A strict-correlation bound on the ground state of three electrons hopping on 8 sites of a kagome lattice

A finite lattice model has three spin-½ electrons, at most two per site. Along two unit vectors at 60°, the sites are A (1,0), B (2,0), C (3,0), D (4,0), E (2,1), F (0,2), G (1,2), H (2,2):

  A B C D
     E
  F G H

The gate-screened pair energy 120(1/r − 1/√(r² + 4)) is rounded to w = 66, 24, 18, 9, 7, 5 at squared distances r² = 1, 3, 4, 7, 9, 12. A pair on one site has w = 200. A uniform field, adding 13 per unit of the first coordinate, gives the rounded site energies v = A 13, B 26, C 39, D 52, E 26, F 0, G 13, H 26. With n_i counting the particles on site i, the Hamiltonian is Ĥ = T + Σ v_i n_i + W, where W is the total repulsion and T hops with amplitude −t = −30 along the bonds AB, BC, BE, CD, CE, EG, EH, FG, GH. E₀ is its lowest eigenvalue.

Bounds are rounded outwards (lower ones down, upper ones up). Gaps come from the printed numbers.

The pair energies are
    A   B   C   D   E   F   G   H
A 200  66  18   7  24  24  18   9
B     200  66  18  66  18  24  18
C         200  66  66   9  18  24
D             200  24   5   9  18
E                 200  24  66  66
F                     200  66  18
G                         200  66
H                             200

Upper bounds. Without hopping, the best configuration (list of occupied sites) is AFH, with repulsion 24 + 9 + 18 = 51 and site energy 39, so E₀ ≤ 90. A trial vector from diagonalizing 224 states of least |S_z| gives E₀ ≤ −20.10, with ⟨n⟩ = A 0.46, B 0.38, C 0.35, D 0.13, E 0.35, F 0.64, G 0.38, H 0.31. Gaps are relative to the 110.10 that hopping gains.

Lower bounds. For any potential u, Ĥ = (T + Σ (v_i + u_i) n_i) + (W − Σ u_i n_i). The first part describes free fermions, and is at least the sum of its lowest filled levels, which are rounded down here. The second is classical, and is at least its minimum over the 112 configurations.
1. Take u = 0. The filled levels sum to −2·58.06 − 25.86 = −141.98. The classical minimum is 34, at ADG (tied with ADH). So E₀ ≥ −107.98 (gap 80%).
2. Take u = −v, which leaves bare hopping. The filled levels sum to −2·82.27 − 45.40 = −209.94. The classical minimum is 51 + 39 = 90, at AFH. So E₀ ≥ −119.94 (gap 91%).
3. Take the mean field of the trial occupations, Σ_{j≠i} w_ij ⟨n_j⟩ + 100⟨n_i⟩, rounded and shifted: u = (45, 76, 53, 0, 91, 58, 82, 45). The filled levels sum to 2·10.80 + 31.49 = 53.09. The classical minimum is 54 − 180 = −126, at ACG. So E₀ ≥ −72.91 (gap 48%).
4. Maximize over u, which is Kohn–Sham theory with the strictly correlated functional, and round: u = (19, 55, 39, 0, 93, 33, 69, 39). The filled levels sum to −2·1.26 + 13.86 = 11.34. The classical minimum is 54 − 127 = −73, at ACG (tied with AEF, AEG, BDG, BEF, BFH and DEF). So E₀ ≥ −61.66 (gap 38%).

Before u is rounded, mixtures of the free ground states and of the classical minima share one density, A 0.54, B 0.43, C 0.33, D 0.12, E 0.28, F 0.57, G 0.43, H 0.29 (uncertified; rounding makes them total 2.99). The determinant of the filled levels is itself a trial state, with energy at most 10.1. The gap of 41.56 has two sources: the trial vector lies 13.92 above step 4's sum of levels and 27.64 above its classical minimum. Eight of the vector's likeliest configurations are
configuration | repulsion W | Σu | W − Σu above its minimum | probability
AEF | 24 + 24 + 24 = 72 | 145 | 0 | 0.072
BFH | 18 + 18 + 18 = 54 | 127 | 0 | 0.069
BEF | 66 + 18 + 24 = 108 | 181 | 0 | 0.059
ACF | 18 + 24 + 9 = 51 | 91 | 33 | 0.053
ACG | 18 + 18 + 18 = 54 | 127 | 0 | 0.053
AFH | 24 + 9 + 18 = 51 | 91 | 33 | 0.050
CFH | 9 + 24 + 18 = 51 | 111 | 13 | 0.041
CEF | 66 + 9 + 24 = 99 | 165 | 7 | 0.039

Changing the hopping, with u optimized anew and each gap relative to that hopping's gain:
t | E₀ ≥, with u = 0 | E₀ ≥, best u | E₀ ≤ | gap
1 | 46.7 | 89.696 | 89.847 | 98.7%
5 | 39.7 | 80.54 | 86.01 | 137%
15 | −9.6 | 26.39 | 55.10 | 82%
30 | −108.0 | −61.66 | −20.10 | 38%
50 | −245.4 | −187.39 | −141.01 | 20%
100 | −593.2 | −522.94 | −473.46 | 8.8%